The least kinetic energy at given moments

(a) A state of a particle in two-dimensional hyperbolic space of curvature −1 has ⟨y⟩ = 23/49, ⟨y²⟩ = 47/147, ⟨y³⟩ = 395/1617, ⟨y⁴⟩ = 85/429 and ⟨y⁵⟩ = 167/1001, where y = sech²r and r is the distance from a fixed point. Bound the least possible value T of ‖∇ψ‖² for such a state, with ‖ψ‖ = 1.
(b) As in (a), with ⟨y⟩ = 37/63, ⟨y²⟩ = 3/7, ⟨y³⟩ = 235/693, ⟨y⁴⟩ = 1085/3861 and ⟨y⁵⟩ = 103/429.

Bounds are rounded outwards (lower ones down, upper ones up). Gaps and percentages come from the rounded numbers as printed.

(a) Every real W(r) gives T ≥ ⟨div W − W²⟩, where div W = W′ + W coth r. For W = ΣaᵢWᵢ that is a·b − a·Ma, with bᵢ = ⟨div Wᵢ⟩ and Mᵢⱼ = ⟨WᵢWⱼ⟩, and it is largest at Ma = b/2.

Take W₁ = tanh r:
  b₁ = ⟨1 + y⟩ = 1 + 23/49 = 72/49
  M₁₁ = ⟨1 − y⟩ = 1 − 23/49 = 26/49
The best field is W = (18/13) tanh r, so T ≥ ((18/13)·(72/49))/2 = 648/637 > 1.017268.

Add W₂ = y tanh r:
  b₂ = ⟨−y + 3y²⟩ = −23/49 + 47/49 = 24/49
  M₁₂ = ⟨y − y²⟩ = 23/49 − 47/147 = 22/147
  M₂₂ = ⟨y² − y³⟩ = 47/147 − 395/1617 = 122/1617
The best field is W = (279/262 + 297y/262) tanh r, so T ≥ ((279/262)·(72/49) + (297/262)·(24/49))/2 = 972/917 > 1.059978.

Add W₃ = y² tanh r:
  b₃ = ⟨−3y² + 5y³⟩ = −47/49 + 1975/1617 = 424/1617
  M₁₃ = ⟨y² − y³⟩ = 47/147 − 395/1617 = 122/1617
  M₂₃ = ⟨y³ − y⁴⟩ = 395/1617 − 85/429 = 970/21021
  M₃₃ = ⟨y⁴ − y⁵⟩ = 85/429 − 167/1001 = 94/3003
The best field is W = (24551/24284 + 803y/467 − 1463y²/1868) tanh r, so T ≥ ((24551/24284)·(72/49) + (803/467)·(24/49) − (1463/1868)·(424/1617))/2 > 1.061188.

The given moments are those of ψ = (1 + y)φ with φ = sech r, as follows from ⟨yⁿ⁺¹⟩/⟨yⁿ⟩ = (2n + 1)/(2n + 3) under φ². In those averages
  norm = ⟨1 + 2y + y²⟩ = 1 + 2/3 + 1/5 = 28/15
  kinetic = ⟨1 + 5y + 3y² − 9y³⟩ = 1 + 5/3 + 3/5 − 9/7 = 208/105
so T ≤ (208/105)/(28/15) = 52/49 < 1.061225.

So 1.061188 ≤ T ≤ 1.061225, a gap of 0.0035% of the upper bound. The successive lower bounds 1.017268, 1.059978 and 1.061188 reach 95.9%, 99.88% and 99.9965% of it.

(b) Take W₁ = tanh r:
  b₁ = ⟨1 + y⟩ = 1 + 37/63 = 100/63
  M₁₁ = ⟨1 − y⟩ = 1 − 37/63 = 26/63
The best field is W = (25/13) tanh r, so T ≥ ((25/13)·(100/63))/2 = 1250/819 > 1.52625.

Add W₂ = y tanh r:
  b₂ = ⟨−y + 3y²⟩ = −37/63 + 9/7 = 44/63
  M₁₂ = ⟨y − y²⟩ = 37/63 − 3/7 = 10/63
  M₂₂ = ⟨y² − y³⟩ = 3/7 − 235/693 = 62/693
The best field is W = (85/64 + 99y/64) tanh r, so T ≥ ((85/64)·(100/63) + (99/64)·(44/63))/2 = 1607/1008 > 1.59424.

Add W₃ = y² tanh r:
  b₃ = ⟨−3y² + 5y³⟩ = −9/7 + 1175/693 = 284/693
  M₁₃ = ⟨y² − y³⟩ = 3/7 − 235/693 = 62/693
  M₂₃ = ⟨y³ − y⁴⟩ = 235/693 − 1085/3861 = 1570/27027
  M₃₃ = ⟨y⁴ − y⁵⟩ = 1085/3861 − 103/429 = 158/3861
The best field is W = (11543/10400 + 33y/10 − 1683y²/800) tanh r, so T ≥ ((11543/10400)·(100/63) + (33/10)·(44/63) − (1683/800)·(284/693))/2 > 1.60218.

The given moments are those of ψ = (1 + 3y)φ with φ = sech r, as follows from ⟨yⁿ⁺¹⟩/⟨yⁿ⟩ = (2n + 1)/(2n + 3) under φ². In those averages
  norm = ⟨1 + 6y + 9y²⟩ = 1 + 2 + 9/5 = 24/5
  kinetic = ⟨1 + 17y + 63y² − 81y³⟩ = 1 + 17/3 + 63/5 − 81/7 = 808/105
so T ≤ (808/105)/(24/5) = 101/63 < 1.60318.

So 1.60218 ≤ T ≤ 1.60318, a gap of 0.062% of the upper bound. The successive lower bounds 1.52625, 1.59424 and 1.60218 reach 95.2%, 99.44% and 99.938% of it.